Bounds on ground-state correlations in the Kondo–Heisenberg model on the Lieb lattice at n = 1/2

Spin-½ electrons move on an infinite two-dimensional lattice with sites A, B and C in each cell. Each site i also has a localized spin ½, labelled i′. Each cell's bonds, with the far end's cell offset in brackets, are A–B, A–C, B–A(1,0), C–A(0,1). Coordination numbers are 4 for A, and 2 for B and C.

  H = Σ_bonds [−t T_ij + J′ S_i′·S_j′] + Σ_sites J_K S_i·S_i′,

with T_ij = Σ_σ (c†_iσ c_jσ + h.c.), n_i = n_i↑ + n_i↓ and S_i the spin at i. Here t = 1, J′ = 0.5 and J_K = −2. There are n = 1/2 electrons per site, or 3/2 per cell, and e is the ground-state energy per site. What can be proved about ⟨S(B00)·S(B00′)⟩ and ⟨d(A00)⟩, with d_i = n_i↑ n_i↓, and about other local means, in any ground state averaged over the translations and point symmetries of H? Sites are named by position, so B10 is site B of cell (1,0).

Bounds and proved ranges are rounded outwards (lower ends down, upper ends up). Percentages and ratios come from the printed numbers.

Averaging also over spin rotations changes none of the means bounded here. The state's expectation values (moments) have the given density, and obey four more kinds of constraint. Minimizing and maximizing a mean over all symmetric moments that do so is a semidefinite program, whose dual certifies the range.

Positivity: ⟨O†O⟩ ≥ 0 for every O on one bond, and for all linear combinations of the following. Operators are taken from windows: those of radius 0 to 2, counted in bonds, around the sites A00 B00 hold 2, 6 and 12 sites. The largest supplies c_i; {b_i, S_i′ c_i}. That of radius 1 supplies S_i; {n_i, n_i², S_i S_i′}; c_i c_i; c†_i c_j; c_i c_j; ñ_i c_j; S_i c_j; c†_i c_j c_j. Here a pair i, j is a bond; ñ_i = n_i − 1; b_iσ = (2n_i,−σ − 1)c_iσ. Adjoints and all spin components are included, and an index may be primed. These involve 903 moments and give e ≥ −1.660.

Energy: a ground state lies below every trial state. Uncorrelated sites, filled at random so as to minimize just the on-site terms, have energy −0.25. A Fermi sea among frozen local spins (a net spin of 0.17 per site) gives e ≤ −1.287. Separate strips holding 7/8 of the bonds, in matrix-product states of bond dimension 120, give e ≤ −1.297. So the moments' energy is held below −1.297.

Stationarity: ⟨[H, O]⟩ = 0 for every number-conserving O. A search among O of low degree gave 14 independent equations with no new moments, raising the bound to −1.656. An example follows. We write S_ij = ½ c†_i σ c_j + h.c. (σ being the Pauli matrices).
O = Σ_σ c†_iσ c_jσ − h.c., with i = B10, j = A10, gives after merging equivalent terms
  −2⟨n(A10)⟩ + 2⟨n(B10)⟩ + 2⟨T(B10,C10)⟩ − ⟨T(A10,A20)⟩ + ⟨T(B00,B10)⟩ + 2⟨S(A10′)·S(A10,B10)⟩ − 2⟨S(B10′)·S(A10,B10)⟩ = 0.
Without stationarity, the moments found at the lowest and highest ⟨S(B00)·S(B00′)⟩ make it 0.60 and 1.26.

Stability: the state is a ground state of H − μN for some chemical potential μ, so ⟨O†[H − μN, O]⟩ ≥ 0. This is imposed for linear combinations of one-site operators from the window of radius 1. Since μ is unknown, they have to conserve N. For Hermitian O it is the sum rule ⟨[O, [H, O]]⟩ ≥ 0, and with X_ij = Σ_σ (c†_iσ c_jσ + h.c.) n_i,−σ:
  O = n(B00) gives 2⟨T(A00,B00)⟩ ≥ 0;
  O = d(B00) gives 2⟨X(B00,A00)⟩ ≥ 0;
  O = Sᶻ(B00) gives 0.5⟨T(A00,B00)⟩ + (4/3)⟨S(B00)·S(B00′)⟩ ≥ 0.

The table has the proved ranges as constraints are added, and then as some are weakened again.
constraints | ⟨S(B00)·S(B00′)⟩ | ⟨d(A00)⟩ | seconds
single bonds and energy | −0.303 to 0.175 | 0.000 to 0.656 | 0.1
positivity and energy | −0.142 to 0.148 | 0.000 to 0.521 | 5
+ stationarity | −0.089 to 0.127 | 0.002 to 0.333 | 5
+ stability | −0.075 to 0.127 | 0.002 to 0.333 | 7
all four, with the mean-field ceiling −1.287 | −0.077 to 0.128 | 0.001 to 0.336 | 7
no energy ceiling | −0.083 to 0.183 | 0.000 to 0.474 | 8
no energy ceiling and no stability | −0.513 to 0.183 | 0.000 to 0.497 | 6
For ⟨S(B00)·S(B00′)⟩, stationarity narrows the range by 26%, and stability then narrows it by 6.5%. With no ceiling it is 1.3 times as wide, and there stability cuts 62% of the range. For ⟨d(A00)⟩, stationarity narrows the range by 36%. With no ceiling it is 1.4 times as wide.

With all constraints, and P_ij = c†_i↑ c†_i↓ c_j↓ c_j↑ + h.c., the proved ranges are these, beside uncertified values.
mean | bonds apart | proved range | best trial state | mean field
⟨n(B00)⟩ | 0 | 0.249 to 0.549 | 0.381 | 0.375
⟨n(A00)⟩ | 0 | 0.402 to 1.002 | 0.737 | 0.750
⟨d(A00)⟩ | 0 | 0.002 to 0.333 | 0.126 | 0.133
⟨d(B00)⟩ | 0 | 0.000 to 0.170 | 0.032 | 0.033
⟨T(A00,B00)⟩ | 1 | 0.516 to 0.845 | 0.732 | 0.798
⟨S(B00)·S(B00′)⟩ | 0 | −0.075 to 0.127 | 0.050 | 0.021
⟨S(A00)·S(A00′)⟩ | 0 | −0.150 to 0.166 | 0.071 | 0.043
⟨S(A00′)·S(B00′)⟩ | 1 | −0.735 to −0.100 | −0.311 | −0.250
⟨S(A00)·S(B00)⟩ | 1 | −0.146 to 0.048 | −0.061 | −0.063
⟨S(A00)·S(A10)⟩ | 2 | −0.428 to 0.250 | −0.007 | −0.003
⟨S(A00′)·S(A10′)⟩ | 2 | −0.702 to 0.250 | 0.106 | 0.250
⟨S(B00)·S(C00)⟩ | 2 | −0.293 to 0.250 | −0.009 | −0.009
⟨S(B00′)·S(C00′)⟩ | 2 | −0.698 to 0.250 | 0.154 | 0.250
⟨n(A00) n(B00)⟩ | 1 | 0.038 to 0.519 | 0.201 | 0.202
⟨n(A00) n(A10)⟩ | 2 | 0.000 to 1.450 | 0.530 | 0.549
⟨P(A00,B00)⟩ | 1 | −0.165 to 0.267 | 0.071 | 0.080

The sign of the spin correlation is antiferromagnetic for ⟨S(A00′)·S(B00′)⟩, and left open for ⟨S(B00)·S(B00′)⟩, ⟨S(A00)·S(A00′)⟩, ⟨S(A00)·S(B00)⟩, ⟨S(A00)·S(A10)⟩, ⟨S(A00′)·S(A10′)⟩, ⟨S(B00)·S(C00)⟩ and ⟨S(B00′)·S(C00′)⟩. The ranges exclude none of the mean-field values. The energy itself is known to 34% of the 1.047 gained over the uncorrelated sites: −1.656 ≤ e ≤ −1.297.